12 particles with the Coulomb repulsion 1/r in a periodic 3D cell

12 identical classical particles lie in a periodic cell of volume 12, which is a right prism over a 60° rhombus, with c/a = √(8/3). They and their images interact by v(r) = 1/r, in a uniform neutralizing background. Enclose e₀, the least value of the energy per particle e.

Bounds, including those on the frustration, are rounded outwards (lower ones down, upper ones up). Gaps come from the printed bounds.

The edges are 2.04, 2.04, 3.331, and the wave exp(2πik·x) with indices (n₁ n₂ n₃) has k² = q/99.844, where q = 32n₁² + 32n₂² + 9n₃² − 32n₁n₂. Take Ewald's split v = s + w with s = erfc(√π r)/r, and let a hat denote the Fourier transform. Then e = b + ½ Σ s(r) + ½ Σ m ŵ(k). The first sum is over a particle's partners and images, averaged over particles, and the second over k ≠ 0, with m = |Σ exp(2πik·x)|²/144. The constant is b = [−ŝ(0) − w(0)]/2 = −1.5. Both sums are nonnegative, and a particle's own images give 4.67×10⁻⁷, so e₀ ≥ −1.5000.

A Bravais lattice fits if its reciprocal basis has integer indices with determinant ±12. The best found are:
basis | q | first three r (partners) | ½ Σ s | ½ Σ m ŵ | e, at most
(1 0 3) (1 0 −3) (0 2 0) | 113, 113, 128 | 1.02 (2), 1.11 (2), 1.161 (8) | 0.02788 | 0.03075 | −1.44137
(1 0 3) (1 0 −3) (1 2 −2) | 113, 113, 132 | 1.02 (2), 1.097 (4), 1.161 (2) | 0.028114 | 0.030652 | −1.44123
(1 2 1) (1 −1 1) (2 1 −2) | 105, 105, 132 | 0.976 (2), 1.14 (4), 1.178 (6) | 0.03045 | 0.03360 | −1.43595
(1 2 0) (1 −1 −2) (1 −1 2) | 96, 132, 132 | 1.02 (4), 1.178 (6), 1.317 (4) | 0.030304 | 0.033822 | −1.43587
The best of 304 numerical descents is lower by 0.00022. A particle's nearest partners average 4 at 1.06–1.07, 3.33 at 1.11–1.13, 0.67 at 1.16, 3 at 1.18–1.21, 0.67 at 1.24 and 0.67 at 1.31, and its verified energy gives e₀ ≤ −1.44159.

Following Delsarte and Yudin, move a function g(x) = Σ g_k cos(2πk·x)/12 from the first sum to the second. Both stay nonnegative if g lies below s summed over images and g_k ≥ −ŵ(k), and the bound rises by [g₀ − g(0)]/2. Linear programs find g, and Taylor bounds on boxes prove the inequality. Gaps are relative to the 0.0584 between b and the upper bound. Unused waves have g_k = 0, so their ½ Σ m ŵ is dropped, which is listed for the best trial on the same scale. The relaxed (dual) optimum can give an unused wave an impossible m ≤ −0.002, and the first with k² < 5.5 is named.
q up to | waves | lower bound | gap | dropped | violated | seconds
36 | 10 | −1.4931 | 88% | 53% | m(1 1 1) = −0.25 | 0.2
68 | 34 | −1.4767 | 60% | 52% | m(0 0 3) = −0.43 | 0.2
113 | 66 | −1.4655 | 41% | 25% | m(2 1 3) = −0.054 | 0.4
240 | 196 | −1.44407 | 4.2% | under 0.1% | m(2 2 4) = −0.40 | 0.4
356 | 336 | −1.44298 | 2.4% | under 0.1% | m(4 3 0) = −0.058 | 0.8
473 | 548 | −1.44294 | 2.3% | under 0.1% | m(3 3 5) = −0.067 | 0.8
So −1.44294 ≤ e₀ ≤ −1.44159.

Some waves of the best certificate, with m averaged over those related by symmetry (uncertified; 0 means zero within the solvers' tolerance):
indices | number | q | k | ŵ | ŵ + g_k | m, relaxed | m, trial
(0 0 1) | 2 | 9 | 0.300 | 2.66 | 2.65 | 0 | 0
(1 1 0) | 6 | 32 | 0.566 | 0.363 | 0.335 | 0 | 3×10⁻⁷
(0 0 2) | 2 | 36 | 0.600 | 0.284 | 0.260 | 0 | 9×10⁻⁶
(1 1 1) | 12 | 41 | 0.641 | 0.213 | 0.183 | 0 | 1×10⁻⁵
(1 1 2) | 12 | 68 | 0.825 | 0.0550 | 0.0306 | 0 | 0.0002
(0 0 3) | 2 | 81 | 0.901 | 0.0307 | 0.0118 | 0 | 0
(2 1 0) | 6 | 96 | 0.981 | 0.0161 | 0 | 0.0087 | 2×10⁻⁵
(2 1 1) | 12 | 105 | 1.025 | 0.0111 | 0.00013 | 0 | 0.012
(1 1 3) | 12 | 113 | 1.064 | 0.00803 | 0 | 0.28 | 0.32
(2 2 0) | 6 | 128 | 1.132 | 0.00442 | 0 | 0.34 | 0.78
(2 1 2) | 12 | 132 | 1.150 | 0.00378 | 0 | 0.23 | 0.053
(2 2 1) | 12 | 137 | 1.171 | 0.00311 | 0 | 0.30 | 0.086
(0 0 4) | 2 | 144 | 1.201 | 0.00238 | 0 | 0.23 | 4×10⁻⁷
(2 2 2) | 12 | 164 | 1.282 | 0.00111 | 0.00065 | 0 | 0.0030
(3 2 1) | 24 | 233 | 1.528 | 8.93×10⁻⁵ | 0.00066 | 0 | 0.0097
Over all waves, and from unrounded values, the trial's ½ Σ (ŵ + g_k) m is 15% of the gap, with 6% from (3 2 1), and its pairs' s − g is the rest.

The infinite bcc crystal has e = −1.44423. This cell provably frustrates it, by between 0.0012 and 0.0027 per particle.